Bose–Hubbard model on the cross-linked ladder at filling 2

Each site of the infinite cross-linked ladder (two legs, with both diagonals in every square) holds any number of bosons, n = b†b. A site has 2 leg bonds, 1 rung bond and 2 diagonal bonds.
H = −Σ_leg K_ij − Σ_rung K_ij − 3 Σ_diagonal K_ij + Σ u_i, with K_ij = b_i†b_j + h.c. and u = 20n(n − 1).
Bound e, the lowest energy per site at mean density ⟨n⟩ = 2.

Bounds and percentage ranges are rounded outwards (lower ends down, upper ends up). Gaps and other percentages come from the printed numbers.

Anderson's bound writes H as a sum of overlapping cluster Hamiltonians h, each at least its lowest level. A chemical potential handles the density: replacing u by v = u − 43n shifts e by −86. Each h conserves N = Σ n, so small N can be diagonalized (levels at or near the minimum are rounded down, to certified floors). For the tail of large N, h is bounded by a sum of one-site floors, since ±K_ij ≤ n_i + n_j.
A leg bond has h = −K₁₂ + (1/9)(v₁ + v₂). On |2, 2⟩, |3, 1⟩, |4, 0⟩ (symmetrized) it is [−92/9, −2√3, 0; −2√3, −52/9, −2; 0, −2, 68/9]. For N = 0…4 the lowest levels are 0, −5.778, −10.323, −12.158, −12.1632. For whole n the floor is (20/9)n² − 8n ≥ 3n − 118/9 on each end, so h ≥ 3N − 236/9, which is at least −11.2223 from N = 5 on.
A rung bond has the same h as a leg bond.
A diagonal bond has 3 times the h of a leg bond.
So e ≥ 86 − 12.1632 + 1/2 × (−12.1632) − 36.4896 ≥ 31.265.

For the star of bonds around a site, let h be 0.61u − 33.5n at the centre, plus the mean of 0.07u − 3.7n − K over its 2 leg neighbours, plus 0.04u − 1.8n − 0.5K for its rung neighbour, plus the mean of 0.28u − 15.1n − 3K over its 2 diagonal neighbours. For N = 0…15 the lowest levels are 0, −33.696, −45.139, −53.647, −60.634, −64.197, −66.727, −68.888, −70.747, −72.212, −73.137, −73.683, −73.847, −73.532, −72.799, −71.669, and none is below −70.125 from there to N = 20. For whole n the floor is 12.2n² − 50.2n ≥ 3n − 57.6 on the centre, 0.7n² − 3.05n ≥ 3n − 13 on each of 2 tips, 0.8n² − 3.1n ≥ 3n − 11.6 on one tip and 2.8n² − 11.85n ≥ 3n − 19.35 on each of 2 tips, so h ≥ 3N − 133.9, which is at least −70.9 from N = 21 on. The stars add up to H with u replaced by u − 54.1n, so e ≥ 108.2 − 73.847 ≥ 34.353.

Trial states bound e from above. The best Gutzwiller product of one-site states that was found has probabilities P(0), P(1), … ≈ 0.002, 0.161, 0.678, 0.153, 0.006, <0.001, … with |⟨b⟩| = 1.11. From its unrounded amplitudes, on-site energy 46.933 and hopping −10.99 give e ≤ 35.943. Products of clusters of 2 sites, holding 1/2 of the diagonal bonds, give 35.699. Matrix-product states of bond dimension 2, 4, 8 and 12 give 35.440, 35.178, 35.089 and 35.079.

In the table, a cluster's bonds first have equal weights within a class, each with its share of its ends. Then each u, n and bond gets its own weight. The chemical potential is optimized for every entry. Sectors up to the listed N are certified one by one, on symmetric states, which hold the lowest level by Perron–Frobenius. A star's rim is the bonds among its tips. A 4-clique is four mutually bonded sites, and also counts as two triangles on one bond. Gaps from the reweighted bounds to 35.079 are relative to T = 11.3, the size of the hopping energy in the matrix-product state.
clusters | sites | N ≤ | states in the largest sector | e ≥ (equal) | e ≥ (reweighted) | gap | seconds
bonds | 2, 2, 2 | 24 | 13 | 31.265 | 31.265 | 34% | 0.2
triangles | 3 | 19 | 210 | 32.770 | 32.965 | 19% | 1
4-cliques | 4 | 12 | 119 | 33.430 | 33.430 | 15% | 0.09
two triangles on one bond | 4, 4, 4 | 12 | 252 | 33.493 | 33.666 | 13% | 1
stars | 6 | 21 | 20020 | 34.280 | 34.378 | 6.2% | 13
stars with their rims | 6 | 17 | 6666 | 34.295 | 34.387 | 6.1% | 2

Once averaged over the lattice's symmetries, a state has the same ⟨n⟩, ⟨u⟩ and ⟨K⟩ throughout each class, and reweighting exploits that. The optimum of the equally weighted stars with their rims has these uncertified averages:
part | averages | its best share of the class's u or K
α: 2 sites of degree 5 | ⟨n⟩ = 2.00, ⟨u⟩ = 46.31 | 0.64
β: 4 sites of degree 3 | ⟨n⟩ = 2.00, ⟨u⟩ = 45.48 | 0.36
4 leg bonds α–β | ⟨K⟩ = 2.37 | 1.00
1 rung bond α–α | ⟨K⟩ = 2.35 | 1.00
4 diagonal bonds α–β | ⟨K⟩ = 2.68 | 1.00
2 rung bonds β–β | ⟨K⟩ = 2.39 | <0.01
After reweighting, ⟨u⟩ = 46.00 on sites, ⟨K⟩ = 2.40 on leg bonds, ⟨K⟩ = 2.36 to 2.47 on rung bonds and ⟨K⟩ = 2.68 on diagonal bonds. Leaving the weights of n, of u or of the bonds unoptimized gives 34.305, 34.295 or 34.323. With all weights free, also making equivalent sites agree on every P(n) up to n = 5 adds nothing visible. At the reweighted optimum (34.387) the 6-site cluster has N = 12, and P(n) ≈ 0.002, 0.141, 0.717, 0.136, 0.004, <0.001, … on a site of degree 5, against 0.002, 0.148, 0.702, 0.143, 0.005, <0.001, … in the matrix-product state. Thus 34.387 ≤ e ≤ 35.079, and the Gutzwiller bound is too high by 7.6% to 14% of T.

With the hopping scaled by s, using reweighted stars with their rims:
s | e ≥ | Gutzwiller e ≤ | its largest |⟨b⟩|
1/4 | 39.764 | 40.000 | 0
1/2 | 38.854 | 39.934 | 0.52
3/4 | 37.014 | 38.420 | 0.97
5/4 | 31.296 | 33.013 | 1.17
3/2 | 27.933 | 29.811 | 1.21
2 | 20.724 | 22.899 | 1.26
As e is concave in s, the true hopping energy at s = 1 is at least (27.933 − 35.079)/0.5 = −14.292 and at most (35.079 − 37.014)/0.25 = −7.74.